Band bottom of an orthorhombic array of antidots with space group Pmma

A particle in the infinite continuum has H = −∇²/(4π²) + V. The cell is spanned by perpendicular vectors of lengths 1, 0.8 and 1.25. With centres in fractional coordinates, V = 1 in cubes of side 0.34 (parallel to the axes) centred at (1/4, 1/4, 1/4), (1/4, 3/4, 1/4), (3/4, 1/4, 3/4) and (3/4, 3/4, 3/4); V = 2 in cubes of side 0.26 (parallel to the axes) centred at (0, 1/2, 0) and (1/2, 1/2, 0); and V = 0 elsewhere. Bound its least energy E₀.

Bounds are rounded outwards (lower ones down, upper ones up), and each term in a sum's upper bound is rounded up. Percentage widths come from the printed numbers.

The cubes fill f = 4×0.34³ ≈ 0.15722 and 2×0.26³ ≈ 0.035152 of the cell. So ⟨V⟩ ≈ 0.22752, its variance is σ² ≈ 0.24606, and 0 ≤ E₀ ≤ 0.2276. Wave vectors are listed in the reciprocal basis, so exp(2πi G·r) is periodic for integers G = (h, j, l), and |G|² = h² + 1.5625j² + 0.64l². The ground state is periodic, and every wave but the constant has kinetic energy t = |G|² ≥ 0.64. Temple's bound is ⟨V⟩ − σ²/(0.64 − ⟨V⟩) ≥ −0.370, no better than min V. Capping all those t at 0.64 lowers H to 0.64 + V minus 0.64 times the projector on the constant. So E is a lower bound if 0.64 + V − E is positive, with harmonic mean at least 0.64. At E = 0.0821 that mean is 1/(0.15722/1.5579 + 0.035152/2.5579 + 0.807628/0.5579) ≈ 0.64009.

The Fourier coefficients are V(G) = Σ V f F S, where F is the product of sin x/x at x = π × side × each Cartesian component of G, and S is the mean of exp(−2πi G·r) over the centres. Let w sum |V(G)|² over a set of equivalent G, so that by Parseval the w total σ². Among the first shells, it vanishes for (1, 0, 0), (1, 1, 0) and (1, 1, 1). Off the constant, H ≥ t, so by the Schur complement any E below 0.64 with Σ w/(t − E) ≤ ⟨V⟩ − E is a lower bound. Try E = 0.1177, with F and w calculated from unrounded values:

G | count | t | F | S | w | w/(t − 0.1177) ≤
(0, 0, 1) | 2 | 0.64 | 0.883, 0.930 | 0, 1 | 0.008556 | 0.01639
(0, 1, 0) | 2 | 1.5625 | 0.728, 0.835 | 0, −1 | 0.006894 | 0.00478
(1, 0, 1) | 4 | 1.64 | 0.724, 0.830 | −1, 0 | 0.051845 | 0.03406
(0, 1, 1) | 4 | 2.2025 | 0.643, 0.777 | 0, −1 | 0.01193 | 0.00573
(0, 0, 2) | 2 | 2.56 | 0.580, 0.739 | −1, 1 | 0.003070 | 0.00126

The remaining 0.16377, or 67% of σ², has t ≥ 3.56 and adds at most 0.04758. The total, 0.10980, is under ⟨V⟩ − E ≥ 0.10981, so E₀ ≥ 0.1177, which beats 0.0821.

Now keep all waves below t = Λ, and write [g] for a function's matrix in them. Schur's bound subtracts ([V²] − [V]²)/(Λ − E) from [V]. Capping the kinetic energy at Λ replaces [V] by [1/(Λ + V − E)]⁻¹ − Λ + E, since a positive g is at least [1/g]⁻¹. Either way, E is a lower bound if t plus that matrix has no eigenvalue below E.

waves | Λ | Ritz (upper) | Schur | capped | width/(⟨V⟩ − E₀) | time
1 | 0.640 | 0.23 | −0.11 | 0.08 | 266% | 4 ms
15 | 2.56 | 0.180 | 0.134 | 0.147 | 58% | 6 ms
51 | 5.56 | 0.177 | 0.159 | 0.162 | 27% | 11 ms
143 | 10.9 | 0.1722 | 0.1671 | 0.1675 | 8.3% | 42 ms
413 | 21.0 | 0.1715 | 0.1694 | 0.1694 | 3.7% | 0.3 s
987 | 38.6 | 0.17110 | 0.17026 | 0.17028 | 1.5% | 2.7 s

So 0.17028 ≤ E₀ ≤ 0.17110. The table's percentages take ⟨V⟩ − E₀ as 0.05642. From 143 waves on, the width falls about as Λ^−1.4. The Ritz state has kinetic energy 0.044, and 9.6% and 1.5% of its weight in the two sets of cubes, which fill 16% and 3.5%.

Second-order perturbation theory has Σw/t ≈ 0.013369 + 0.004412 + 0.031613 + 0.005417 + 0.001199, plus at most 0.04601. Its energy, in [0.1255, 0.1716], isn't placed on either side of E₀ by these bounds.

At other strengths:

V scaled by | ⟨V⟩ | capped, one wave | E₀ from 413 waves
−1 | −0.2275 | −1.3947 | [−0.3191, −0.3133]
0.25 | 0.0569 | 0.0398 | [0.05257, 0.05276]
1 | 0.2275 | 0.0821 | [0.1694, 0.1715]
4 | 0.9101 | 0.1099 | [0.370, 0.383]